A quantum Hall bilayer at total filling 2/5 of graphene's N = 3 Landau level, with Yukawa repulsion

Spin-polarized electrons, half in each of two infinite planes, are confined to graphene's N = 3 Landau level, at total filling ν = 2/5, with no tunnelling. Lengths are in magnetic lengths ℓ, and energies in e²/ℓ. The pair potential is v(r) = exp(−0.15r)/r, with transform v̂(k) = 2π/√(k² + 0.0225). The level's form factor is F = 1 − (5/4)x + (1/4)x² − (1/96)x³, with x = k². Between the layers it is v_o = v(√(r² + d²)), for separations d = 0.2, 1 and 2. We bound ε, the least interaction energy per particle less the uniform mean field, in this projected model.

Bounds are rounded outwards: lower ones and their terms down, and upper ones (the trial states' energies) up. Gaps and percentages come from the printed numbers.

A particle has on average aₘ ≥ 0 partners of relative angular momentum m in its own layer, and bₘ ≥ 0 in the other. The guiding centres Rⱼ have three nonnegative structure factors s = ⟨|Σⱼσⱼ exp(ik·Rⱼ)|²⟩/N, averaged over angles. In s₊, σ = 1 and the mean density's peak is removed; in s₋, σ = ±1 by layer; and in sₓ, σ flips the layer. With [f] = ∫s f exp(−x/2) dx, x = k² and Laguerre's Lₘ(x),

aₘ = 2/5 − 2(−1)ᵐ + ([Lₘ]₊ + [Lₘ]₋)/2, bₘ = 2/5 + ([Lₘ]₊ − [Lₘ]₋)/2, [Lₘ]ₓ = (−1)ᵐ(2 − bₘ).

The last relation holds because swapping a pair's labels is, by the statistics, swapping its positions. Likewise aₘ = 0 for even m. With U_± = F²(v̂ ± v̂_o)/(8π), ε = ε₀ + ([U₊]₊ + [U₋]₋)/2, where ε₀ = −½∫(U₊ + U₋) exp(−x/2) dx = −0.25482, rounded down. Since s ≥ 0, any W ≤ U has [W] ≤ [U], and any Y ≥ 0 has [Y] ≥ 0. A certificate is a W whose moment the constraints bound from below. Interval arithmetic proves each inequality for all x > 0.

d = 0.2.
W₊ = 0.029725L₀ − 0.000005L₁ + 0.015435L₂ + 0.002425L₃ + 0.015865L₄ + 0.01727L₅ + 0.009245L₆ + 0.001125L₇ = 0.091085 − 0.251295x + 0.4529x²/2 − 0.46286x³/6 + 0.280265x⁴/24 − 0.096365x⁵/120 + 0.01712x⁶/720 − 0.001125x⁷/5040 ≤ U₊
W₋ = 0.011795L₀ + 0.000005L₁ + 0.005845L₂ + 0.002425L₃ + 0.006675L₄ + 0.00625L₅ + 0.003205L₆ + 0.000245L₇ = 0.036445 − 0.097865x + 0.16889x²/2 − 0.1643x³/6 + 0.094575x⁴/24 − 0.030625x⁵/120 + 0.00492x⁶/720 − 0.000245x⁷/5040 ≤ U₋
Y = 0.00002L₀ − 0.00001L₁ + 0.00001L₂ + 0.00001L₄ − 0.00001L₇ = 0.00002 + 0.00002x − 0.00014x²/2 + 0.00031x³/6 − 0.00034x⁴/24 + 0.00021x⁵/120 − 0.00007x⁶/720 + 0.00001x⁷/5040 ≥ 0

x | 0.5 | 1 | 1.3 | 1.7 | 4.7 | 6.3 | 7.1 | 10.4
U₊ | 0.1228 | 0.00005 | 0.0198 | 0.0694 | 0.0357 | 0.0313 | 0.1484 | 1.303
W₊ | 0.0131 | −5×10⁻⁶ | 0.0081 | 0.0260 | 0.0046 | 0.0312 | 0.1410 | 1.254
U₋ | 0.0089 | 5×10⁻⁶ | 0.0023 | 0.0091 | 0.0076 | 0.0077 | 0.0387 | 0.4067
W₋ | 0.0054 | −0.0007 | 0.0021 | 0.0090 | 0.0076 | 0.0074 | 0.0381 | 0.4061
Y | 0.00002 | 9×10⁻⁶ | 7×10⁻⁶ | 0.00001 | 0.0001 | 0.00004 | 0.00005 | 0.0011

So [W₊]₊ + [W₋]₋ − [Y]ₓ = 0.13598 − 0.18217ν + 0.01795b₀ + 0.0096b₂ + 0.00485a₃ + 0.0092b₄ + 0.02352a₅ + 0.01102b₅ + 0.00604b₆ + 0.00137a₇ + 0.00089b₇, and ε ≥ −0.25482 + 0.03155 = −0.22327.

d = 1.
W₊ = 0.03335L₀ − 0.00005L₁ + 0.01375L₂ + 0.00825L₃ + 0.0176L₄ + 0.01675L₅ + 0.00885L₆ + 0.0017L₇ = 0.1002 − 0.27135x + 0.48005x²/2 − 0.48265x³/6 + 0.2936x⁴/24 − 0.10555x⁵/120 + 0.02075x⁶/720 − 0.0017x⁷/5040 ≤ U₊
W₋ = 0.03155L₀ + 0.00005L₁ + 0.01275L₂ + 0.00835L₃ + 0.0171L₄ + 0.01635L₅ + 0.00875L₆ + 0.0018L₇ = 0.0967 − 0.26585x + 0.47295x²/2 − 0.47825x³/6 + 0.2931x⁴/24 − 0.10665x⁵/120 + 0.02135x⁶/720 − 0.0018x⁷/5040 ≤ U₋
Y = 0.0002L₀ − 0.0001L₁ + 0.0001L₂ − 0.0001L₃ + 0.0001L₄ − 0.0001L₇ = 0.0001 + 0.0005x − 0.0017x²/2 + 0.0032x³/6 − 0.0034x⁴/24 + 0.0021x⁵/120 − 0.0007x⁶/720 + 0.0001x⁷/5040 ≥ 0

x | 0.5 | 1 | 1.2 | 1.6 | 4.2 | 5.3 | 6.6 | 10
U₊ | 0.09775 | 0.00004 | 0.00751 | 0.04073 | 0.05136 | 0.00280 | 0.04353 | 0.7824
W₊ | 0.01521 | −0.00018 | 0.00448 | 0.02244 | 0.04233 | 0.00189 | 0.03328 | 0.7690
U₋ | 0.03387 | 0.00002 | 0.00378 | 0.02292 | 0.03970 | 0.00229 | 0.03736 | 0.7191
W₋ | 0.01367 | −0.00103 | 0.00367 | 0.02144 | 0.03929 | −0.00164 | 0.02600 | 0.7087
Y | 0.00020 | 0.00016 | 0.00014 | 0.00015 | 0.00063 | 0.00046 | 0.00052 | 0.01296

So [W₊]₊ + [W₋]₋ − [Y]ₓ = 0.1796 − 0.2004ν + 0.002b₀ + 0.0011b₂ + 0.0166a₃ + 0.0006b₄ + 0.0331a₅ + 0.0004b₅ + 0.0001b₆ + 0.0035a₇, and ε ≥ −0.25482 + 0.04972 = −0.20510.

d = 2.
W₊ = 0.0359L₀ − 0.00005L₁ + 0.01375L₂ + 0.0097L₃ + 0.019L₄ + 0.01805L₅ + 0.0097L₆ + 0.0021L₇ = 0.10815 − 0.2957x + 0.52695x²/2 − 0.5337x³/6 + 0.32825x⁴/24 − 0.12035x⁵/120 + 0.0244x⁶/720 − 0.0021x⁷/5040 ≤ U₊
W₋ = 0.0356L₀ + 0.00005L₁ + 0.01365L₂ + 0.0097L₃ + 0.0191L₄ + 0.01805L₅ + 0.0097L₆ + 0.0022L₇ = 0.10805 − 0.2967x + 0.52955x²/2 − 0.5376x³/6 + 0.33185x⁴/24 − 0.12245x⁵/120 + 0.0251x⁶/720 − 0.0022x⁷/5040 ≤ U₋
Y = 0.0002L₀ − 0.0001L₁ + 0.0001L₂ + 0.0001L₄ − 0.0001L₇ = 0.0002 + 0.0002x − 0.0014x²/2 + 0.0031x³/6 − 0.0034x⁴/24 + 0.0021x⁵/120 − 0.0007x⁶/720 + 0.0001x⁷/5040 ≥ 0

x | 0.5 | 1.1 | 1.6 | 4.3 | 4.5 | 7.2 | 10.1 | 10.2
U₊ | 0.08131 | 0.00197 | 0.03431 | 0.04118 | 0.03122 | 0.1074 | 0.7786 | 0.8049
W₊ | 0.01587 | 0.00176 | 0.02486 | 0.04059 | 0.03093 | 0.09049 | 0.7766 | 0.8027
U₋ | 0.05030 | 0.00155 | 0.02933 | 0.03991 | 0.03035 | 0.1064 | 0.7760 | 0.8022
W₋ | 0.01553 | 0.00146 | 0.02464 | 0.03971 | 0.02997 | 0.08801 | 0.7703 | 0.7964
Y | 0.00018 | 0.00008 | 0.00008 | 0.00088 | 0.00087 | 0.00055 | 0.00891 | 0.00943

So [W₊]₊ + [W₋]₋ − [Y]ₓ = 0.192 − 0.2163ν + 0.0005b₀ + 0.0002b₂ + 0.0194a₃ + 0.0361a₅ + 0.0043a₇, and ε ≥ −0.25482 + 0.05274 = −0.20208.

Upper bounds come from Hartree–Fock states. In a coherent one every electron is in the layers' even superposition, and in a staggered one each layer has its own shifted copy of the pattern.

State | d = 0.2 | d = 1 | d = 2
coherent uniform occupation | −0.0936 | −0.0773 | −0.0685
coherent stripes | −0.1855 (period 6.6) | −0.1575 (period 6.6) | −0.1391 (period 6.6)
coherent triangular Wigner crystal | −0.1578 | −0.1389 | −0.1231
coherent triangular crystal of 2-particle bubbles | −0.1750 | −0.1505 | −0.1333
coherent triangular crystal of 3-particle bubbles | −0.1888 | −0.1605 | −0.1418
coherent triangular crystal of 4-particle bubbles | −0.1836 | −0.1563 | −0.1384
coherent triangular crystal of 5-particle bubbles | −0.1691 | −0.1446 | −0.1288
staggered stripes | −0.1803 (period 12.9) | −0.1566 (period 6.4) | −0.1571 (period 6.5)
staggered triangular Wigner crystal | −0.1677 | −0.1654 | −0.1643
staggered square Wigner crystal | −0.1602 | −0.1625 | −0.1630
staggered square crystal of 2-particle bubbles | −0.1815 | −0.1754 | −0.1715

Optimized lower bounds follow, first from the pair constraints up to a given m, and last with one group of them left out.

Constraints | d = 0.2 | d = 1 | d = 2 | Time
s ≥ 0 alone | −0.2549 | −0.2549 | −0.2549 | –
m ≤ 1 | −0.2549 | −0.2549 | −0.2549 | 0.2 s
m ≤ 3 | −0.2549 | −0.2549 | −0.2549 | 0.2 s
m ≤ 5 | −0.2423 | −0.2370 | −0.2368 | 0.2 s
m ≤ 7 | −0.2232 | −0.2035 | −0.2011 | 0.2 s
m ≤ 11 | −0.2229 | −0.2022 | −0.1986 | 0.5 s
m ≤ 15 | −0.2225 | −0.2019 | −0.1984 | 0.7 s
m ≤ 19 | −0.2224 | −0.2018 | −0.1983 | 0.9 s
m ≤ 19 without the statistics' zeros | −0.2230 | −0.2021 | −0.1984 | –
m ≤ 18 without aₘ ≥ 0 | −0.2534 | −0.2532 | −0.2532 | –
m ≤ 19 without bₘ ≥ 0 | −0.2320 | −0.2033 | −0.1987 | –
m ≤ 19 without sₓ ≥ 0 | −0.2224 | −0.2018 | −0.1983 | –

With gaps relative to the best trial energy:
At d = 0.2, −0.2224 ≤ ε ≤ −0.1888 (18%).
At d = 1, −0.2018 ≤ ε ≤ −0.1754 (15%).
At d = 2, −0.1983 ≤ ε ≤ −0.1715 (16%).

The first amplitudes at the relaxations' optima are uncertified, and 0 means under 0.0005.

m | 0 | 1 | 2 | 3 | 4 | 5 | 6 | 7
pseudopotential Vₘ in a layer | 0.352 | 0.234 | 0.233 | 0.200 | 0.199 | 0.178 | 0.145 | 0.114
d = 0.2, Vₘ across | 0.321 | 0.229 | 0.218 | 0.193 | 0.184 | 0.164 | 0.137 | 0.113
d = 0.2, aₘ | 0 | 0.46 | 0 | 0 | 0 | 0 | 0 | 0
d = 0.2, bₘ | 0 | 1.44 | 0 | 0.46 | 0 | 0 | 0 | 0
d = 1, Vₘ across | 0.233 | 0.192 | 0.173 | 0.156 | 0.142 | 0.127 | 0.113 | 0.0994
d = 1, aₘ | 0 | 0.31 | 0 | 0 | 0 | 0 | 0 | 0
d = 1, bₘ | 0 | 1.50 | 0 | 0.48 | 0 | 0 | 0 | 1.86
d = 2, Vₘ across | 0.164 | 0.145 | 0.131 | 0.119 | 0.108 | 0.0983 | 0.0893 | 0.0812
d = 2, aₘ | 0 | 0.41 | 0 | 0 | 0 | 0 | 0 | 0
d = 2, bₘ | 0 | 1.48 | 0 | 0 | 0 | 0 | 1.72 | 1.11